Quantum bond vibrations in a C₁₉H₁₅⁻ skeleton with one four-membered ring, one six-membered ring and one seven-membered ring

In a Su–Schrieffer–Heeger model without Coulomb terms, 20 π electrons in all, each of spin ½, move on 19 carbon atoms, bonded along 1–2–3–4–5–6–7–8–9–10–11–12–13–7, 4–14–15–16–17–18–19–14, 5–8. The one-electron matrix h has −t on each of the 21 bonds, and each t is the coordinate of its own untruncated oscillator, with the potential (t − 1)²/κ and the quantum ω. In units of an unstrained bond's hopping, κ = 0.8 and ω = 0.1. Enclose the ground energy E, counted from the free oscillators' zero-point energy.

Bounds are rounded outwards (lower ones down, upper ones up), and both terms of a bond's energy are rounded so as to lower it. The tables' gaps come from the printed numbers.

At t = 1, det(x + h) = x(x − 1)(x + 1)²(x¹⁵ − x¹⁴ − 19x¹³ + 19x¹² + 141x¹¹ − 141x¹⁰ − 520x⁹ + 518x⁸ + 999x⁷ − 979x⁶ − 952x⁵ + 888x⁴ + 390x³ − 316x² − 56x + 32). The occupied Hückel levels are −2.486, −2.139, −1.759, −1.559, −1.310, −1.199, −1.000, −0.705, −0.319, 0, which give −24.952. A Lewis structure that doubles 2–3, 4–5, 6–7, 8–9, 10–11, 12–13, 14–19, 15–16, 17–18, at t = 1.8, gives E ≤ −9·2.8 = −25.2.

At any geometry the electrons' energy is at least −tr|X| + μ, with X = h − μ, and tr|X| ≤ tr(A + XA⁻¹X)/2 for every matrix A > 0. That is quadratic in the t's, so H lies above a set of softened harmonic oscillators. For μ = 0 and a diagonal A, each atom adds −A/2. A bond gains −ct², with c the mean of 1/A on its two atoms, and its ground energy is −c/(1 − κc) + (ω/2)(√(1 − κc) − 1).
A = 2.3, as in McClelland's bound, gives E ≥ −19·1.15 − 21(0.6667 + 0.0097) = −36.0544. Better, take A = 1.7 on the one atom with one bond, 2.2 on the 13 atoms with two bonds and 2.6 on the five atoms with three bonds:
one bond of type 1–2: c = 195/374, 1 − κc = 109/187, energy −0.8945 − 0.0119
nine bonds of type 2–2: c = 5/11, 1 − κc = 7/11, energy −0.7143 − 0.0102
seven bonds of type 2–3: c = 60/143, 1 − κc = 95/143, energy −0.6316 − 0.0093
four bonds of type 3–3: c = 5/13, 1 − κc = 9/13, energy −0.5556 − 0.0084
So E ≥ −(1·1.7 + 13·2.2 + 5·2.6)/2 − 1·0.9064 − 9·0.7245 − 7·0.6409 − 4·0.564 = −35.8192.

From above, relaxing the bonds to t = 1 + κp, with p the bond order, moves the levels to −3.51, −3.16, −2.65, −2.32, −2.04, −1.79, −1.54, −1.10, −0.52, −0.12, at an elastic cost of 6.323. From the unrounded levels, that determinant gives E ≤ −31.203, and mixing in states with one phonon and one electron–hole pair gives E ≤ −31.282 (40 ms). The unrounded levels' HOMO–LUMO gap goes from 0.461 to 0.950. The tables give upper minus lower bound relative to the upper bound's gain over Hückel, here 6.330. The choice A = |X|, with μ at the Fermi level, makes the inequality exact at one geometry. At the relaxed one its diagonal is 1.56, 2.12, 1.83, 2.24, 2.09, 1.75, 2.13, 2.07, 1.96, 1.92, 1.96, 1.93, 1.93, 2.30, 1.99, 2.05, 2.02, 2.05, 1.99. The first two rows are worked above, and each later bound is a separate certificate with a full matrix A.
A | E ≥ | gap
a number | −36.0544 | 75%
by number of bonds | −35.8192 | 72%
|X| with every t ≈ 1.47 | no bound: the oscillators are unstable | undefined
|X| at the relaxed geometry | −31.599 | 5.0%
optimized (0.1 s) | −31.581 | 4.7%

At the relaxed geometry the comparison potential touches the true one and is convex, so for classical nuclei that geometry is the global minimum (to 10⁻⁶ in energy). The optimized A leaves frequencies of 0.33 to 0.83 times ω. Against the determinant it loses 0.378, 3.8% of that in the potential's minimum and 96.2% in zero-point energy, while the phonon admixture gains 0.079. Uncertified:
bonds | Hückel p | relaxed t | mean t in the lower bound
1–2 | 0.83 | 1.72 | 1.70
2–3 | 0.53 | 1.35 | 1.36
3–4 | 0.66 | 1.60 | 1.57
4–5 | 0.51 | 1.37 | 1.37
4–14 | 0.39 | 1.26 | 1.27
5–6 | 0.45 | 1.37 | 1.39
5–8 | 0.50 | 1.42 | 1.39
6–7 | 0.63 | 1.54 | 1.51
7–8 | 0.25 | 1.10 | 1.14
7–13 | 0.62 | 1.49 | 1.48
8–9 | 0.70 | 1.58 | 1.57
9–10 | 0.59 | 1.45 | 1.45
10–11 | 0.67 | 1.56 | 1.54
11–12 | 0.61 | 1.47 | 1.47
12–13 | 0.65 | 1.53 | 1.52
14–15, 14–19 | 0.61 | 1.50 | 1.49
15–16, 18–19 | 0.68 | 1.54 | 1.54
16–17, 17–18 | 0.66 | 1.53 | 1.52

one change | range of relaxed t | E ≥, relaxed A | E ≥, optimized A | E ≤ | gap
ω = 0.03 | as above | −31.322 | −31.320 | −31.228 | 1.5%
ω = 0.3 | as above | −32.391 | −32.269 | −31.415 | 13%
ω = 0.5 | as above | −33.182 | −32.903 | −31.525 | 21%
ω = 1 | as above | −35.160 | −34.348 | −31.743 | 38%
κ = 0.1 | 1.02 to 1.08 | −25.787 | −25.787 | −25.739 | 6.1%
κ = 0.2 | 1.04 to 1.17 | −26.620 | −26.618 | −26.528 | 5.7%
κ = 0.3 | 1.06 to 1.26 | −27.451 | −27.447 | −27.317 | 5.5%
κ = 1.2 | 1.09 to 2.10 | unstable | −34.905 | −34.480 | 4.5%
κ = 1.5 | 1.06 to 2.40 | unstable | −37.431 | −36.895 | 4.5%